Free energy of the three-state Potts antiferromagnet in a field on the triangular lattice

The infinite triangular lattice has a site at each integer (x,y). Bonds join sites that differ by (1,0), (0,1) or (1,−1). Each site has a colour a, b or c. δᵢⱼ is 1 for equal colours, uᵢ is 1 for colour a, and both are otherwise 0. The Boltzmann weight has a factor (2/3)^δᵢⱼ for each bond and (2/3)^uᵢ for each site. Z sums these weights on a box of N sites with free boundaries. Bound p = lim (ln Z)/N, which is −βf per site.

Bounds are rounded outwards (lower ones down, upper ones up). Gaps and percentages come from the printed numbers, unless stated otherwise.

Give the states a, b, c independent probabilities (2/7, 5/14, 5/14) on every site. By Gibbs–Bogoliubov, p is at least any state's entropy plus its mean log weight, here 1.0934 + (99/98) ln(2/3) + (2/7) ln(2/3), so p ≥ 0.5679.

Order the sites by y, then x, and write the weight as a product of one factor W per site, which depends on that site and on a few earlier ones, its shield. Summing over the last site turns its W into a number R(shield), and so on backwards, so each site multiplies Z by between min R and max R. Moving a positive factor from some sites in one W to their translates in another leaves p unchanged, and can make R more even. Site 0 is the origin, and its shield is the first k of 1, 2, … = (−1,0), (1,−1), (0,−1), (2,−1), (3,−1), (−2,0), (4,−1), (−3,0). Shield states are listed up to exchanging b and c.

With nothing moved, only the sites that interact with site 0 matter.
W = (2/3)^(u₀ + δ₀₁ + δ₀₂ + δ₀₃), so R(aaa) = 16/81 + 2 = 178/81, R(aab) = R(aba) = R(baa) = R(bbb) = 8/27 + 2/3 + 1 = 53/27, R(abb) = R(bab) = R(bba) = 2×4/9 + 1 = 17/9, and otherwise R = 16/9.
Hence 16/9 ≤ e^p ≤ 178/81, and 0.575 ≤ p ≤ 0.788.

At k = 3, move factors from 1,3 to 0,2; 2,3 to 0,1; 1 to 0; 2 to 0 and 3 to 0.
W = (2/3)^(u₀ + δ₀₁ + δ₀₂ + δ₀₃) · (21/20)^(δ₀₁ + δ₀₂ − δ₁₃ − δ₂₃) · (31/30)^(2u₀ − u₁ − u₂) · (25/24)^(u₀ − u₃), so R(aaa) = 1.828, R(aab) = 1.901, R(aba) = R(baa) = 0.306 + 0.619 + 0.885 = 1.810, R(abb) = R(bab) = 1.830, R(abc) = R(bac) = 1.825, R(bba) = 0.475 + 0.470 + 0.960 = 1.905, R(bbb) = 1.876, R(bbc) = 1.898, R(bca) = 1.819, R(bcb) = R(bcc) = 1.817.
Hence, rounding outwards, 1.810 ≤ e^p ≤ 1.905, and 0.593 ≤ p ≤ 0.645.

Next, arbitrary moved factors are optimized for each side separately, the lower one by a local search. The upper bound is then the Markov entropy decomposition, which replaces the entropy per site by that of a site given its shield. Gaps are relative to Δ = p − 0.5580, the gain over uniformly random states, which is 0.0550 at the midpoint of the best bounds.
k | shield states | p ≥ | p ≤ | gap/Δ | time
3 | 14 | 0.599 | 0.639 | 73% | 0.1 s
4 | 41 | 0.6099 | 0.6166 | 12% | 0.2 s
5 | 122 | 0.6099 | 0.6151 | 9.5% | 0.2 s
6 | 365 | 0.61267 | 0.61333 | 1.2% | 0.3 s
7 | 1,094 | 0.61280 | 0.61331 | 0.93% | 0.8 s
8 | 3,281 | 0.612987 | 0.613043 | 0.10% | 6 s

Adding (−3,0) at k = 8 divides the gap by 9.1, while adding (3,−1) at k = 5 removes 22% of it. The Bethe approximation, 0.6199, lies 12% of Δ above the best upper bound. At k = 6, the upper bound is 0.788 with nothing moved, 0.7059 with one-site factors, 0.61511 with pairs, 0.61336 with triples and 0.61333 with four-site factors, as with all factors. Leaving one site that doesn't interact with site 0 out of the k = 6 shield raises the unrounded upper bound by these shares of Δ: (2,−1) 42%, (3,−1) 2.1%, (−2,0) 3.2%.

The local distribution that attains the k = 8 upper bound has, uncertified, ⟨δᵢⱼ⟩ = 0.268 and ⟨uᵢ⟩ = 0.286, against 0.337 and 0.286 in the product state. With the weight (2/3)^(uᵢ) changed to w^(uᵢ), w = 100/153 gives p ≤ 0.607406 and w = 17/25 gives p ≤ 0.618725. As p is convex in ln w, with slope ⟨uᵢ⟩, chords to p ≥ 0.612987 prove 0.2818 ≤ ⟨uᵢ⟩ ≤ 0.2898, averaged over sites.